A particle in a polyiamond of 36 triangles

·· ·· ·· ▼A ▲B ·· ▲C ·· ▲D ··
·· ·· ▼E ▲F ▼G ▲H ▼I ▲J ▼K ··
·· ▼L ▲M ▼N ▲O ▼P ▲Q ▼R ▲S ▼T
·· ▲U ▼V ▲W ▼X ▲Y ▼Z ▲a ▼b ▲c
▲d ▼e ▲f ▼g ▲h ▼i ·· ·· ·· ▼j

These equilateral triangles of side 1 are joined along their common edges. Bound the lowest eigenvalue λ₁ of the continuum −∇² with hard walls. How much must be known about the higher levels?

Bounds are rounded outwards (lower ones down, upper ones up), and the tabulated levels μ are rounded down and Ritz values up. Gaps come from the printed bounds.

The area is 9√3, so Faber–Krahn gives λ₁ ≥ 1.165. Along the three lattice directions, chord lengths ℓ are at most (5, 5, 4) in N, O, P, Q, R, X, Y and Z; (5, 4, 4) in F, G, H, I and J; (5, 5, 3) in M, V and W. Each chord costs at least π²/ℓ², |∇ψ|² is 2/3 of the three squared derivatives' sum, and no triangle, listed or not, has a smaller Σ1/ℓ² than the first, so λ₁ ≥ (2π²/3)(1/25 + 1/25 + 1/16) ≥ 0.9376.

Crouzeix–Raviart functions are linear on each triangle and match only at edge midpoints. Their lowest level μ obeys μu = 16u − 4s, where s sums u over the other edges of an edge's two triangles. By Collatz–Wielandt, the largest s/u for any positive u on the 42 inner edges bounds μ from below:

edge | u | s | s/u ≤
AB | 10 | 36 | 3.600
BG | 36 | 10 + 55 + 67 = 132 | 3.667
CI | 32 | 65 + 52 = 117 | 3.657
DK | 9 | 33 | 3.667
EF | 33 | 55 + 65 = 120 | 3.637
FG | 55 | 36 + 33 + 65 + 67 = 201 | 3.655
FN | 65 | 33 + 55 + 64 + 86 = 238 | 3.662
GH | 67 | 36 + 55 + 65 + 88 = 244 | 3.642
HI | 65 | 32 + 67 + 88 + 52 = 239 | 3.677
HP | 88 | 67 + 65 + 97 + 92 = 321 | 3.648
IJ | 52 | 32 + 65 + 33 + 58 = 188 | 3.616
JK | 33 | 9 + 52 + 58 = 119 | 3.607
JR | 58 | 52 + 33 + 76 + 52 = 213 | 3.673
LM | 32 | 64 + 51 = 115 | 3.594
MN | 64 | 65 + 32 + 51 + 86 = 234 | 3.657
MV | 51 | 32 + 64 + 34 + 57 = 187 | 3.667
NO | 86 | 65 + 64 + 97 + 90 = 316 | 3.675
OP | 97 | 88 + 86 + 90 + 92 = 356 | 3.671
OX | 90 | 86 + 97 + 74 + 74 = 331 | 3.678
PQ | 92 | 88 + 97 + 76 + 76 = 337 | 3.664
QR | 76 | 58 + 92 + 76 + 52 = 278 | 3.658
QZ | 76 | 92 + 76 + 65 + 46 = 279 | 3.672
RS | 52 | 58 + 76 + 24 + 33 = 191 | 3.674
ST | 24 | 52 + 33 = 85 | 3.542
Sb | 33 | 52 + 24 + 27 + 18 = 121 | 3.667
UV | 34 | 51 + 16 + 57 = 124 | 3.648
Ue | 16 | 34 + 9 + 14 = 57 | 3.563
VW | 57 | 51 + 34 + 74 + 50 = 209 | 3.667
WX | 74 | 90 + 57 + 50 + 74 = 271 | 3.663
Wg | 50 | 57 + 74 + 25 + 26 = 182 | 3.640
XY | 74 | 90 + 74 + 65 + 43 = 272 | 3.676
YZ | 65 | 76 + 74 + 43 + 46 = 239 | 3.677
Yi | 43 | 74 + 65 + 19 = 158 | 3.675
Za | 46 | 76 + 65 + 27 = 168 | 3.653
ab | 27 | 33 + 46 + 18 = 97 | 3.593
bc | 18 | 33 + 27 + 5 = 65 | 3.612
cj | 5 | 18 | 3.600
de | 9 | 16 + 14 = 30 | 3.334
ef | 14 | 16 + 9 + 25 = 50 | 3.572
fg | 25 | 50 + 14 + 26 = 90 | 3.600
gh | 26 | 50 + 25 + 19 = 94 | 3.616
hi | 19 | 43 + 26 = 69 | 3.632

So μ ≥ 16 − 4×331/90 = 58/45, from OX. Liu's bound 1/λ₁ ≤ 1/μ + (0.1893h)² allows for what such functions miss on triangles of side h. With h = 1 it gives λ₁ ≥ 1.231. From above, take a continuous piecewise linear ψ with these values on the lattice with h = 1/2, where dots lie on the wall:

             ·   ·   ·       ·       ·
               ·   1   ·   ·   ·   ·   ·
         ·   ·   ·   3   ·   3   ·   1   ·
           ·   3   7   9   9   7   3   ·
     ·   ·   ·  10  14  15  13   8   ·   ·   ·
       ·   4  10  16  19  18  13   7   2   ·
         ·   9  15  19  18  15  10   5   ·
       ·   6  12  16  16  12   8   4   2   ·
     ·   3   8  11  12   8   ·   ·   ·   0   ·
   ·   1   3   5   6   5   ·           ·   ·
 ·   ·   ·   ·   ·   ·   ·               ·

With Σψ² = 5090 and Σψψ′ = 13581 over neighbouring pairs, λ₁ ≤ 32(15270 − 13581)/(15270 + 13581) ≤ 1.874. On finer meshes, the same two methods give:

h | edges | μ | lower | upper | gap/upper | time
1/2 | 192 | 1.5616 | 1.540 | 1.861 | 17% | 10 ms
1/4 | 816 | 1.6411 | 1.635 | 1.755 | 6.8% | 30 ms
1/8 | 3360 | 1.672 | 1.670 | 1.718 | 2.8% | 60 ms
1/16 | 13632 | 1.685 | 1.684 | 1.704 | 1.2% | 0.8 s (also bounding λ₂ to λ₅)

The finest mesh also proves λ₂ ≥ ρ = 3.4. For a normalized trial state u of energy Λ < ρ and a field σ with div σ = −Λu, let η² = ∫|σ − ∇u|². Lehmann–Goerisch gives 1/λ₁ ≤ 1/Λ + ρη²/(Λ²(ρ − Λ)).

degree | triangles | η² | lower | upper Λ | gap/upper | time
2 | 144 | 0.035 | 1.650 | 1.7183 | 4.0% | 20 ms
4 | 144 | 0.0089 | 1.681 | 1.6995 | 1.1% | 30 ms
2 | 324, graded | 0.00463 | 1.6887 | 1.69798 | 0.55% | 20 ms
4 | 504, graded | 4.2×10⁻⁵ | 1.693874 | 1.693958 | 0.0050% | 80 ms

Keep degree 4 without grading, whose lowest Ritz values are 1.700, 3.424, 4.708 and 6.166. With n states, ρ must bound level n + 1 and exceed the n-th of these.

n | source of ρ | ρ | λ₁ ≥ | gap/1.700
1 | two equal discs (Krahn–Szegő) | 2.33 | 1.667 | 1.9%
1 | h = 1/2 | 3.10 | 1.679 | 1.2%
1 | h = 1/4 | 3.30 | 1.681 | 1.1%
1 | h = 1/16 | 3.40 | 1.681 | 1.1%
2 | h = 1/16 | 4.66 | 1.685 | 0.88%
4 | h = 1/16 | 6.95 | 1.687 | 0.76%